The saturation field of the spin-1 Ising–Heisenberg bond-alternating chain with single-ion anisotropy and biquadratic exchange

Each cell n ∈ ℤ has spins aₙ and bₙ of length 1 (ħ = 1), and

H = H₀ − h Sᶻ_total, with H₀ = Σₙ [aₙ·bₙ − 0.25 [bᶻₙaᶻₙ₊₁ + (aᶻₙ)² + (bᶻₙ)² + (aₙ·bₙ)²]].

Bracket h_sat, the least h at which the polarized state is a ground state.

Bounds and percentage ranges are rounded outwards (lower ends down, upper ends up). Excesses come from the printed numbers.

The polarized state has ⟨H₀⟩ = 1 − 4 × 0.25 × 1 = 0 per cell. A magnon (one spin lowered by a step) of momentum k costs an eigenvalue of h + T, where the Hermitian matrix T has

T_aa = −0.5, T_bb = −0.5, T_ab = 1.

At every k, det(h + T) = (h − 1.5)(h + 0.5). The largest root in h is the same at every k (a flat band). Below it a magnon lowers the energy, so h_sat ≥ h₁ = 1.5.

N magnons that change H₀ by E prove h_sat ≥ −E/N. A site named twice is lowered twice. On Bloch sums of the magnon pairs a₁a₁, a₁b₁, a₁a₂ and b₁b₁ with momentum 0, H₀ changes by [[−1.75, 1.25, 0, −0.25], [1.25, −0.25, 0, 1.25], [0, 0, −1, 0], [−0.25, 1.25, 0, −1.75]], with lowest level at most −3.0974, so h_sat ≥ 1.5487, above h₁. Each row below limits the span from the first magnon to the last, in sites ordered a₁, b₁, a₂, …, which cramps the larger N.

N | greatest span | states | momentum | mean span | h_sat ≥ | above h₁?
2 | 48 | 98 | 0 | 0.3 | 1.54873 | yes
3 | 24 | 648 | 0 | 2.0 | 1.58074 | yes
4 | 12 | 860 | 0 | 2.0 | 1.63099 | yes
5 | 8 | 756 | 0 | 4.0 | 1.62609 | yes
6 | 6 | 432 | 0 | 4.0 | 1.64452 | yes

The six magnons favour b₁b₁a₂a₂a₃a₃ (8.0%), b₁b₁b₂b₂a₃a₃ (8.0%) and b₁b₁a₂b₂a₃a₃ (6.1%), with the rest spread over other configurations. A matrix-product state of bond dimension 16 has ⟨H₀⟩ ≤ −3.357757 and ⟨Sᶻ⟩ ≥ −0.000001 per cell, which gives h_sat ≥ (0 + 3.357757)/(2 + 0.000001) ≥ 1.67887.

From above, H is the sum of the translates of

K = a₁·b₁ − (1/4) [bᶻ₁aᶻ₂ + (bᶻ₁)² + (a₁·b₁)²] − (1/8) [(aᶻ₁)² + (aᶻ₂)²] − h[(1/2) (aᶻ₁ + aᶻ₂) + bᶻ₁],

whose polarized state lies below all its states with 1, 2, 3 and 4 magnons beyond h ≈ 2.671, 2.819, 1.778 and 1.386 respectively (no larger number needs more than the highest of these), so h_sat ≤ 2.819. Longer runs of sites, and added terms that cancel between translates, give these upper bounds:

best cluster tried of each length | equal shares | best terms added | excess over 1.67887 | time
a₁b₁a₂ | 2.819 | 1.6839 | 0.30% | 0.07 s
a₁…b₂ | 1.6839 | 1.6839 | 0.30% | 0.1 s
a₁…a₃ | 2.245 | 1.67946 | 0.035% | 0.3 s
a₁…b₃ | 1.6815 | 1.67946 | 0.035% | 1 s

So 1.67887 ≤ h_sat ≤ 1.67946, which exceeds h₁ by 11.9 to 12.0%. The lower bound comes from the matrix-product state, and the upper from the row a₁…a₃, by separate certificates that are not printed.

With coupling g on (aₙ·bₙ)², and 2, 3 and 4 magnons kept within spans of only 32, 16 and 10 sites, which can understate or hide their binding:

g | h₁ | reached at | from 2 to 4 magnons | best upper bound on a₁…b₃
−0.125 | 1.5 | every k | 1.5485 (N = 4) | 1.5636
−0.375 | 1.5 | every k | 1.8135 (N = 4) | 1.8651
−0.5 | 1.5 | every k | 1.9977 (N = 4) | 2.0513
−0.75 | 1.5 | every k | 2.3685 (N = 4) | 2.4245
−1 | 1.5 | every k | 2.7409 (N = 4) | 2.7983